Bound states of a waveguide link with two leads

· · A · · ·
· · B C · ↑
· · D E F G
H I J K · ·
↓ · · L · ·

A to L are unit squares. Each arrow continues its row or column to infinity. With hard walls, bound the eigenvalues λₙ of −∇² below the continuum.

Bounds are rounded outwards (lower ones down, upper ones up). Gaps and binding energies come from the printed numbers.

The leads are 1 wide, so the continuum's edge is π² = 9.869604. Cutting off the leads and separating these pieces, with Neumann conditions on all sides that aren't entirely wall, can only lower any level that lies below the edge:

piece | size | hard on | levels/π²
A | 1×1 | left, right, top | too high: 1 + (1/2)² = 5/4
BC | 2×1 | left, right | (1/2)² + 0 = 1/4; too high: 1 + 0 = 1
DE | 2×1 | left | (1/4)² + 0 = 1/16; (3/4)² + 0 = 9/16; too high: (1/4)² + 1 = 17/16
F, I | 1×1 | bottom, top | too high: 0 + 1 = 1
G | 1×1 | right, bottom | (1/2)² + (1/2)² = 1/2; too high: (1/2)² + (3/2)² = 5/2
H | 1×1 | left, top | (1/2)² + (1/2)² = 1/2; too high: (1/2)² + (3/2)² = 5/2
JK | 2×1 | right | (1/4)² + 0 = 1/16; (3/4)² + 0 = 9/16; too high: (1/4)² + 1 = 17/16
L | 1×1 | left, right, bottom | too high: 1 + (1/2)² = 5/4

With seven values below 1, at most seven levels lie there. Hard walls around BCDEJK (2×3, with 13/36 and 25/36) prove at least two.

Cut each lead off. A hard wall at the cut raises the levels. A Robin wall with the coefficient κ = √(t − ε), where t is that lead's threshold, can only lower any level that lies below the energy ε. With ε at the edge, finite elements (Lehmann–Goerisch from below, Ritz from above) bracket the count:

lead kept, in widths | Robin levels ≥ | hard levels ≤ | count | time
0 | 3.104, 6.051, 8.019, 8.246, 8.888, 10.07 | 3.105, 6.054, 8.489, 10.05 | 3 to 5 | 0.3 s
1/2 | 3.104, 6.052, 8.346, 8.909, 9.212, 10.07 | 3.105, 6.053, 8.432, 9.739, 10.12 | 4 to 5 | 0.3 s
3/2 | 3.104, 6.052, 8.390, 9.135, 9.387, 10.07 | 3.105, 6.053, 8.399, 9.274, 9.581, 10.10 | 5 | 0.3 s

Putting ε at each level gives the lower bounds below, and trial tails that decay at the rate κ give the upper ones. Binding is the edge minus the upper bound.

n | κ | lower | upper | binding/edge | gap/binding
1 | 2.6 | 3.10461 | 3.10464 | 68.5% | 0.00044%
2 | 1.953 | 6.05274 | 6.05279 | 38.7% | 0.0013%
3 | 1.214 | 8.39452 | 8.39492 | 14.9% | 0.027%
4 | 0.8205 | 9.19593 | 9.19608 | 6.82% | 0.022%
5 | 0.6383 | 9.46180 | 9.46198 | 4.13% | 0.044%

So exactly five levels lie below the edge. The maps give the trial probabilities in percent (uncertified), with the sign of ψ, or ± where both signs matter.

n = 1, with under 1% in the leads:
 ·  · <1  ·  ·  ·
 ·  ·  9  9  ·  ·
 ·  · 26 33  1 <1
<1 <1 11 11  ·  ·
 ·  ·  · <1  ·  ·

n = 2, with under 1% in the leads:
  ·   ·  +1   ·   ·   ·
  ·   · +23 +17   ·   ·
  ·   ·  ±8  ±8  <1  <1
 <1  −1 −21 −20   ·   ·
  ·   ·   ·  −1   ·   ·

n = 3, with 2% in the leads:
  ·   ·  −1   ·   ·   ·
  ·   · −11  ±2   ·   ·
  ·   ·  −9 +30 +15  +6
 −2  −5 −14  +3   ·   ·
  ·   ·   ·  <1   ·   ·

n = 4, with 29% in the leads:
  ·   ·  <1   ·   ·   ·
  ·   ·  <1  <1   ·   ·
  ·   ·  <1  ±1  +6 +12
+34 +16  ±1  −1   ·   ·
  ·   ·   ·  <1   ·   ·

n = 5, with 36% in the leads:
  ·   ·  +1   ·   ·   ·
  ·   ·  +3  ±1   ·   ·
  ·   ·  +2  −6  +6 +30
−10  −2  +3  <1   ·   ·
  ·   ·   ·  <1   ·   ·